O(2) quantum rotors on the Kekulé honeycomb lattice

Each site of the infinite Kekulé honeycomb lattice (disjoint hexagons, joined by link bonds) has a unit vector n with 2 components, whose squared angular momentum L² has levels l². A site has 2 hexagon bonds and 1 link bond.
H = ½ Σ L_i² − 0.1 Σ_hexagon n_i·n_j − 0.05 Σ_link n_i·n_j.
Bound the ground-state energy per site, e.

Bounds are rounded outwards (lower ones down, upper ones up). Gaps come from the printed bounds.

Write the coupling as −(1/8)n·γn, where the matrix γ has 0.4 on hexagon bonds and 0.2 on link bonds. Then −1 ≤ γ ≤ 1, and dropping L² gives e ≥ −1/8. Next give each bond the share |γ_ij| of its ends' kinetic energy. Its ground state is rotation invariant, and there it is |γ_ij| times the pendulum L² − ¼ cos θ, with cos θ = n_i·n_j, which is tridiagonal on the zonal harmonics C_l, since cos θ C_l = ½(C_(l+1) + C_|l−1|). Its off-diagonal entries are negative, so putting any positive numbers in place of the C_l bounds it by the least ratio of a row's value to its C_l. Successive ratios C_l/C_(l−1) = 0.122, 0.0321, 1, 1, … give at least −0.0305. The shares add up to ½ per site, so e ≥ −0.0153.

Completing a square gives L_i² ≥ div F_i − F_i² for any tangent field F_i. For a matrix B = b(γ), let F_i be the part of (Bn)_i tangent to the sphere, and s = n_i·(Bn)_i. Then L_i² ≥ B_ii − s + s² − (Bn)_i², and s² − s ≥ −1/4. What is left of H is a quadratic form in unit vectors, which its extreme eigenvalue bounds, so
e ≥ ½ tr b − 1/8 − ½ max(b² + ¼γ),
with the trace taken per site and the maximum over −1 ≤ γ ≤ 1. Closed walks, with steps u = 0.4 and v = 0.2, give tr γ² = 2u² + v² = 0.36, tr γ⁴ = 6u⁴ + 8u²v² + v⁴ = 0.2064 and tr γ⁶ = 22u⁶ + 48u⁴v² + 4u³v³ + 18u²v⁴ + v⁶ = 0.145984, while tr γ = tr γ³ = tr γ⁵ = 0.
b = 0.581 − 0.215γ has tr b = 0.581 and b² + ¼γ = 0.337561 + 0.00017γ + 0.046225γ² ≤ 0.384, so e ≥ −0.0265.
b = 0.58 − 0.228γ − 0.053γ² has tr b = 0.56092 and b² + ¼γ = 0.3364 − 0.01448γ − 0.009496γ² + 0.024168γ³ + 0.002809γ⁴ ≤ 0.3395, so e ≥ −0.0143.
b = 0.573 − 0.218γ − 0.053γ² − 0.022γ³ has tr b = 0.55392 and b² + ¼γ = 0.328329 + 0.000172γ − 0.013214γ² − 0.002104γ³ + 0.012401γ⁴ + 0.002332γ⁵ + 0.000484γ⁶ ≤ 0.3284, so e ≥ −0.0123.
The spherical model's b = √(0.3148 − ¼γ) has tr b ≥ 0.54271 by Gauss quadrature, so e ≥ −0.0111.

From above, independent rotors with |ψ|² = exp(κ cos θ) have ⟨cos θ⟩ = m(κ) = I₁(κ)/I₀(κ) and energy (1/8)κm − (1/8)m². No κ that was tried goes below 0. Let h = ¼γn. The Jastrow state |ψ|² = exp(½β Σ n·h) has, by parts, the energy ((1/8)β − ½)⟨n·h⟩. Take β = 1.9. Given the neighbours, n·h has the mean |h|m(β|h|). As m(x)/x falls, |h| ≤ 1/4, and ⟨h²⟩ ≥ 0.0225 by Griffiths' inequality, ⟨n·h⟩ ≥ 0.09m(0.475) ≥ 0.02079, and e ≤ −0.0054.

The table collects the lower bounds, by the degree of b. Gaps to −0.0054 are relative to the best trial state's |e|, 0.0054.
method | e ≥ | gap | seconds
single bonds | −0.0153 | 183% | –
degree 1 | −0.0265 | 391% | 0.005
degree 2 | −0.0143 | 165% | 0.009
degree 3 | −0.0123 | 128% | 0.009
degree 5 | −0.0112 | 107% | 0.02
degree 8 | −0.0111 | 106% | 0.03
square root | −0.0111 | 106% | 0.1
So −0.0111 ≤ e ≤ −0.0054. Second-order perturbation theory gives −(0.01 + 1/2 × 0.0025)/2 ≈ −0.0056, which isn't excluded. Spin waves give −1/8 + 1/2 × 0.470 ≈ 0.11, above a trial state.

With the coupling scaled, and the better lower bound's gap relative to the size of the upper bound:
factor | e ≥ (bonds) | e ≥ (square root) | e ≤ | state | gap
1/8 | −0.000246 | −0.000176 | −0.000087 | Jastrow | 102%
1/4 | −0.00098 | −0.00071 | −0.00035 | Jastrow | 103%
1/2 | −0.00389 | −0.00280 | −0.00139 | Jastrow | 101%
2 | −0.0571 | −0.0430 | −0.0202 | Jastrow | 113%
4 | −0.190 | −0.156 | −0.070 | product | 123%
16 | −1.328 | −1.186 | −1.059 | product | 12%